Sums of squares for the XXZ chain in a transverse field

Each site n ∈ ℤ has a spin ½, with Pauli matrices Xₙ, Yₙ, Zₙ, and

H = Σₙ [YₙYₙ₊₁ + ZₙZₙ₊₁ + 0.25 XₙXₙ₊₁ − 0.75 Zₙ].

Bound the ground-state energy per site, e, by writing H as a constant plus squares.

Bounds are rounded outwards (lower ones down, upper ones up), but values after ≈ are rounded to the nearest. Gaps come from the printed numbers.

Term by term, e ≥ −3. Anticommuting terms do better: (0.25X₁X₂ − 0.75Z₁)² = 0.625 and (Y₁Y₂ + Z₂Z₃)² = 2, so e ≥ −√0.625 − √2 ≥ −2.205.

A square A†A has a nonnegative mean, and a Pauli string's lies in [−1, 1]. Write ≃ for equality once summed over translates.
A = 7 − 2Z₂ + 5Z₁Z₂ + X₂X₃ + 4Y₂Y₃ has A†A = 95 − 20Z₁ − 28Z₂ + 70Z₁Z₂ + 14X₂X₃ + 56Y₂Y₃ − 8Z₂Z₃ ≃ 95 − 48Z₁ + 14X₁X₂ + 56Y₁Y₂ + 62Z₁Z₂.
The summand of H is then ≃ 0.015625 A†A − 1.484375 + 0.03125 X₁X₂ + 0.125 Y₁Y₂ + 0.03125 Z₁Z₂, so e ≥ −1.484375 − 0.03125 − 0.125 − 0.03125 = −1.671875.

A better choice:
B = Z₁ + 2Z₂ − Z₃ − Z₄ − iY₁X₂ + 2iY₂X₃ has B†B = 12 − 2X₁X₂ + 4Y₁Y₂ + 4Z₁Z₂ + 8X₂X₃ + 4Y₂Y₃ − 4Z₂Z₃ + 2Z₃Z₄ − 2Z₁Z₃ − 4Z₂Z₄ − 2Z₁Z₄ ≃ 12 + 6X₁X₂ + 8Y₁Y₂ + 2Z₁Z₂ − 6Z₁Z₃ − 2Z₁Z₄.
C = 4 − 7Z₂ − 8Z₃ − 4Z₄ − 2Z₅ + 5iY₁X₂ + 2iY₂X₃ has C†C = 178 − 56Z₂ − 64Z₃ − 32Z₄ − 16Z₅ + 70Y₁Y₂ − 28X₂X₃ + 32Y₂Y₃ + 112Z₂Z₃ + 64Z₃Z₄ + 16Z₄Z₅ + 56Z₂Z₄ + 32Z₃Z₅ + 28Z₂Z₅ ≃ 178 − 168Z₁ − 28X₁X₂ + 102Y₁Y₂ + 192Z₁Z₂ + 88Z₁Z₃ + 28Z₁Z₄.
The summand of H is then ≃ (1/16) B†B + (1/224) C†C − 173/112 + (5/112) Y₁Y₂ + (1/56) Z₁Z₂ − (1/56) Z₁Z₃, so e ≥ −173/112 − 5/112 − 1/56 − 1/56 = −13/8 ≈ −1.6250.

A better choice:
D = 3 − 2Z₁ − 10Z₂ − 4Z₃ − Z₄ − 2Z₅ + 4iY₁X₂ + 3iX₂Y₃ has D†D = 159 − 12Z₁ − 60Z₂ − 24Z₃ − 6Z₄ − 12Z₅ − 16X₁X₂ + 80Y₁Y₂ + 40Z₁Z₂ − 24X₂X₃ + 60Y₂Y₃ + 80Z₂Z₃ + 8Z₃Z₄ + 4Z₄Z₅ + 24Y₁Y₃ + 16Z₁Z₃ + 20Z₂Z₄ + 16Z₃Z₅ + 4Z₁Z₄ + 40Z₂Z₅ + 8Z₁Z₅ ≃ 159 − 114Z₁ − 40X₁X₂ + 140Y₁Y₂ + 132Z₁Z₂ + 24Y₁Y₃ + 52Z₁Z₃ + 44Z₁Z₄ + 8Z₁Z₅.
E = 2 + 3Z₁ − 9Z₃ − 5Z₄ − Z₅ + 3iY₁X₂ − 3iX₂Y₃ + 4iY₂X₃ has E†E = 154 + 12Z₁ − 36Z₃ − 20Z₄ − 4Z₅ + 18X₁X₂ + 54X₂X₃ + 72Y₂Y₃ − 24Z₂Z₃ + 90Z₃Z₄ + 10Z₄Z₅ − 18Y₁Y₃ − 54Z₁Z₃ + 18Z₃Z₅ − 30Z₁Z₄ − 6Z₁Z₅ ≃ 154 − 48Z₁ + 72X₁X₂ + 72Y₁Y₂ + 76Z₁Z₂ − 18Y₁Y₃ − 36Z₁Z₃ − 30Z₁Z₄ − 6Z₁Z₅.
The summand of H is then ≃ 0.00415 D†D + 0.00578 E†E − 1.54997 + 0.00054 Z₁ − 0.00016 X₁X₂ + 0.00284 Y₁Y₂ + 0.01292 Z₁Z₂ + 0.00444 Y₁Y₃ − 0.00772 Z₁Z₃ − 0.0092 Z₁Z₄ + 0.00148 Z₁Z₅, so e ≥ −1.58927, after subtracting the sizes of the leftover strings.

Matrix-product states of bond dimension χ give e ≤ −1.352 (χ = 2), −1.405 (χ = 4), −1.412 (χ = 8) and −1.413 (χ = 16 to 32). From its unrounded means, the best has ⟨D†D⟩ = 16.2 and ⟨E†E⟩ = 13.2. With their weights these contribute 0.067 + 0.076 = 0.143 to its excess of about 0.176 over −1.58927, and the leftover strings the rest. The best product state found has −1.070, which puts the correlation energy at about 0.343. Gaps to −1.413 below are fractions of that.

A semidefinite program finds the best squares built from all strings, of limited length, in a window of sites, with leftover terms of H bounded by their size:

most factors | most sites spanned | window | strings | e ≥ | gap | time
1 | 1 | 4 | 13 | −2.25001 | 244% | 0.02 s
1 | 1 | 12 | 37 | −2.25001 | 244% | 0.03 s
2 | 2 | 4 | 40 | −1.548 | 39% | 0.03 s
2 | 2 | 10 | 112 | −1.459 | 13% | 0.1 s
2 | 3 | 6 | 100 | −1.473 | 17% | 0.1 s
3 | 3 | 4 | 112 | −1.548 | 39% | 0.08 s
3 | 3 | 6 | 208 | −1.460 | 14% | 0.7 s
2 | 3 | 10 | 184 | −1.446 | 9.6% | 0.6 s
3 | 3 | 8 | 304 | −1.446 | 9.6% | 4 s
3 | 4 | 6 | 397 | −1.458 | 13% | 4 s

So −1.446 ≤ e ≤ −1.413. The lower bound comes from the row (3, 3, 8), by a separate certificate that is not printed. The row (2, 3, 10) falls from −1.446 to −1.467 when the squares may not use Xₙ anywhere, −1.462 without Yₙ, −1.456 without YₙZₙ₊₁, −1.456 without ZₙYₙ₊₁, −1.449 without ZₙXₙ₊₁, −1.448 without ZₙZₙ₊₁, −1.448 without the identity and −1.447 without Zₙ. Other strings, which it uses no more than these, were not tested.

uncertified mean | best row's optimum | trial state
YₙYₙ₊₁ | −0.681 | −0.672
ZₙZₙ₊₁ | −0.575 | −0.558
XₙXₙ₊₁ | −0.476 | −0.451
Zₙ | 0.093 | 0.095
YₙYₙ₊₂ | 0.426 | 0.421
ZₙZₙ₊₂ | 0.272 | 0.270
ZₙZₙ₊₃ | −0.178 | −0.165
ZₙZₙ₊₄ | 0.095 | 0.106